A random-field ferromagnet on the square lattice, repeating every 16 sites

The infinite square lattice consists of the integer points (x, y), with metric R² = x² + y². Spins σ = ±1 have H = −Σ J σσ′ − Σ η σ, with bonds on the pairs at R² = 1. The couplings have periods (4,0) and (0,4). Counting x from 0 along each row, the rows y = 0 to 3 of a cell are abcd, efgh, ijkl, mnop. Two letters name a bond, which may cross into the next cell. Unless listed, J = 1 and η = 0.

Sample 1: η = −1 on d; η = 1 on b; η = −2 on p; η = 2 on o; η = 3 on a; η = −4 on g, m; η = 4 on h.
Sample 2: η = −1 on n; η = 1 on i; η = −2 on d; η = 2 on b, j; η = 3 on c, e, h; η = −4 on k, m.
Sample 3: η = −1 on b, h, l, p; η = −3 on j, k, m; η = 3 on e, g, o; η = −4 on a.
Sample 4: η = 1 on g, n; η = −2 on a, d, i, j, o; η = 2 on e, l, m; η = −4 on k; η = 4 on f, h, p.

Bound each sample's ground-state energy per cell, E₀, over all configurations of the infinite lattice.

Per cell, E = −S + 2W, where S is the sum of the strengths |J| and |η|, and W is that sum over the broken (positive) terms. A path of bonds between opposite fields, written [a…b], must break a bond or an end's field. If such paths are weighted so that those through each term add to at most its strength, their total weight is at most W. Those tried here repeat no letter and have at most 6 terms.

Sample 1 has S = 53. Its shortest candidates have 3 terms ([ad], [am], [dh], [gh], [op]), and the best weights give W ≥ 4. Breaking am, gh, op, d in every cell (a single letter is a field) would pay for these, but gives [adp] no break. Allowing up to 4, 5 terms (21, 54 candidates) gives 8, 10.
The certificate puts weight 1 on [am], [dh], [gh], [op], [adp], [bnm], [gko], [abcg], [gfeh], [hlim]. So E₀ ≥ −53 + 2·10 = −33.
Setting σ = −1 on the whole cell breaks a, b, h, o, so W = 10 and E₀ = −33. The shortest paths proved 40% of W. A ground state can break terms with spare strength only at zero density, and here these are ae, bf, cd, co, ei, fj, ij, jk, jn, kl, lp, mp, no, m.

Sample 2 has S = 57. Its shortest candidates have 3 terms ([bn], [cd], [dh], [im], [jk], [jn]), and the best weights give W ≥ 5. Breaking cd, dh, im, jk, n in every cell would pay for these, but gives [bnm] no break. Allowing up to 4, 5 terms (26, 80 candidates) gives 10, 11.
The certificate puts weight 1 on [cd], [dh], [jn], [jk], [bnm], [bam], [cok], [eim], [hlk], [hgk], [ilpm]. So E₀ ≥ −57 + 2·11 = −35.
Setting σ = +1 on the whole cell breaks d, k, m, n, so W = 11 and E₀ = −35. The shortest paths proved 45% of W. Strength is spare on ad, ae, bc, bf, cg, dp, ef, eh, fg, fj, ij, no, op, c, e.

Sample 3 has S = 58. Its shortest candidates have 3 terms ([ae], [eh], [gh], [gk], [ko], [op]), and the best weights give W ≥ 5. Breaking ae, gk, ko, op, h in every cell would pay for these, but gives [bfg] no break. Allowing up to 4 terms (28 candidates) gives 9.
The certificate puts weight 1 on [ae], [eh], [gk], [ko], [op], [bcg], [eij], [ghl], [jno]. So E₀ ≥ −58 + 2·9 = −40.
Setting σ = −1 on the whole cell breaks e, g, o, so W = 9 and E₀ = −40. The shortest paths proved 56% of W. Strength is spare on ab, ad, am, bf, bn, cd, co, dh, dp, ef, fg, fj, il, im, jk, kl, lp, mn, mp, a, j, k, m.

Sample 4 has S = 66. Its shortest candidates have 3 terms ([ae], [am], [dh], [dp], [ei], [fj], [gk], [il], [im], [jn], [kl], [no], [op]), and the best weights give W ≥ 11. Breaking ae, am, dh, dp, fj, gk, kl, op, i, n in every cell would pay for these, but gives [abf] no break. Allowing up to 4 terms (59 candidates) gives 14.
The certificate puts weight 1 on [ae], [dh], [dp], [ei], [il], [kl], [no], [abf], [fjk], [fgk], [gco], [jnm], [jim], [kop]. So E₀ ≥ −66 + 2·14 = −38.
Setting σ = +1 on the whole cell breaks a, d, i, j, k, o, so W = 14 and E₀ = −38. The shortest paths proved 79% of W. Strength is spare on ad, am, bc, bn, cd, ef, eh, gh, hl, lp, mp, f, h, p.

All this took 0.7 s.